Weighted cluster bounds for the Kondo–Heisenberg model on the chain at n = 1

Spin-½ electrons move on an infinite one-dimensional lattice. Each site i also has a localized spin ½, labelled i′. The bonds are j–(j+1). Each site has two bonds.

  H = Σ_bonds [−t T_ij + J′ S_i′·S_j′] + Σ_sites J_K S_i·S_i′,

with T_ij = Σ_σ (c†_iσ c_jσ + h.c.) and S_i the spin at i. Here t = 1, J′ = 0.5 and J_K = 1.5. There is n = 1 electron per site, and e is the ground-state energy per site. How well do clusters of 2 to 5 sites bound e from below?

Bounds are rounded outwards (lower ones down, upper ones up), and levels are rounded down unless marked “about”. Unless stated otherwise, gaps and percentages come from the printed numbers.

Single bonds. Sharing each site's terms equally among its bonds writes H as a sum of two-site operators h.
  1 per cell: h = −T_12 + 0.5 S_1′·S_2′ + 0.75(S_1·S_1′ + S_2·S_2′). With N = 0 to 4 electrons the lowest levels are −0.375, −0.3125 − 0.125√79 ≥ −1.4236, −2.4913, −0.3125 − 0.125√79 ≥ −1.4236 and −0.375.
The minima add, so e ≥ −2.4913.

Upper bounds come from trial states. Uncorrelated sites, filled at random so as to minimize just the on-site terms, have energy −1.125. A Fermi sea among frozen local spins (hardly any net spin) gives e ≤ −1.4776. Matrix-product states of bond dimension 16, 40 and 100 give e ≤ −1.7323, −1.7366 and −1.7370. A gap is the distance from a lower bound to −1.7370, relative to the energy −1.125 + 1.7370 = 0.6120 gained over the uncorrelated sites.

Anderson's clusters. Averaging a ground state over the lattice's symmetries keeps its energy and gives equivalent terms equal means. So if a cluster operator h has the same total coefficient, for each type of term, as one cell of H, then e = ⟨h⟩, which is at least the lowest level λ of h over all sectors of particle number and Sᶻ. Particle–hole symmetry makes a chemical potential unnecessary. A cluster's means refer to the lowest state of h, or to a mixture if there are several. The table gives the lower bound on e when each total is shared equally, and when the shares are optimized.
row | sites | bonds | largest sector | equal weights | optimized | gap | seconds
(a) | 0 1 2 | 2 | 56 | −2.0329 | −1.8542 | 19% | <0.1
(b) | 0 1 2 3 | 3 | 346 | −1.9545 | −1.8295 | 15% | 0.3
(c) | 0 1 2 3 4 | 4 | 2252 | −1.8948 | −1.7682 | 5.1% | 1
Optimized, (a) with 3 sites beats every equal-weight row.

Number the sites as listed, from 1. Row (a) has bonds 12 23. Its optimized weights round to
  h = −(T_12 + T_23)/2 + 1.5 S_2·S_2′ + 0.5(S_1′·S_2′ + S_2′·S_3′)/2.
With 0, 1, 2, … electrons the lowest levels are about −0.25, −1.50, −1.854, −1.854, −1.854, −1.50, −0.25. The proved minimum gives e ≥ −1.8542.

Row (b) has bonds 12 23 34. Its optimized weights round to
  h = −0.5(T_12 + T_34)/2 − 0.5 T_23 + 0.08(S_1·S_1′ + S_4·S_4′)/2 + 1.42(S_2·S_2′ + S_3·S_3′)/2 + 0.25(S_1′·S_2′ + S_3′·S_4′)/2 + 0.25 S_2′·S_3′.
The levels are about −0.25, −1.04, −1.65, −1.74, −1.830, −1.74, −1.65, −1.04, −0.25. The proved minimum gives e ≥ −1.8296. A separate certificate, not shown, has less rounded coefficients, and its own minimum over all particle numbers gives −1.8295.

Row (c) has bonds 12 23 34 45. In its certificate, h is the sum over rows of the coefficient times the average of the operators.
operators | equal share | mean at equal shares (uncertified) | optimized coefficient, rounded
T_ij, total −1:
  T_12, T_45 | 1/2 | 1.32 | −0.3
  T_23, T_34 | 1/2 | 1.05 | −0.7
S_i·S_i′, total 1.5:
  S_1·S_1′, S_5·S_5′ | 2/5 | −0.43 | −0.04
  S_2·S_2′, S_4·S_4′ | 2/5 | −0.26 | 0.94
  S_3·S_3′ | 1/5 | −0.33 | 0.6
S_i′·S_j′, total 0.5:
  S_1′·S_2′, S_4′·S_5′ | 1/2 | −0.45 | 0.14
  S_2′·S_3′, S_3′·S_4′ | 1/2 | −0.34 | 0.36
The levels are about −0.23, −0.90, −1.40, −1.72, −1.764, −1.768, −1.764, −1.72, −1.40, −0.90, −0.23. The proved minimum gives e ≥ −1.7683. A separate certificate with less rounded coefficients gives −1.7682. Equal weights let ⟨T_12⟩ exceed ⟨T_23⟩ by 0.27, and the optimum brings both to about 1.10.

Reweighting (c) gains 0.1266, or 80% of its gap at equal weights. By the unrounded bounds of separate runs, reweighting only S_i·S_i′ with S_i′·S_j′ gives 75% of that gain and only T_ij gives 7%.

The gap 0.0312 of (c) splits among the terms of H by the difference of their uncertified means:
term | coefficient per site | mean in the bound | in the best trial state | part of the gap
T_ij | −1 | 1.0960 | 1.0122 | 0.0838
S_i·S_i′ | 1.5 | −0.3307 | −0.3761 | −0.0681
S_i′·S_j′ | 0.5 | −0.3523 | −0.3213 | 0.0155

Result: −1.7682 ≤ e ≤ −1.7370, a gap of 5.1%. The lower bound comes from the separate certificate for row (c). The best mean-field energy found, −1.4776, is too high by 0.2594 to 0.2906.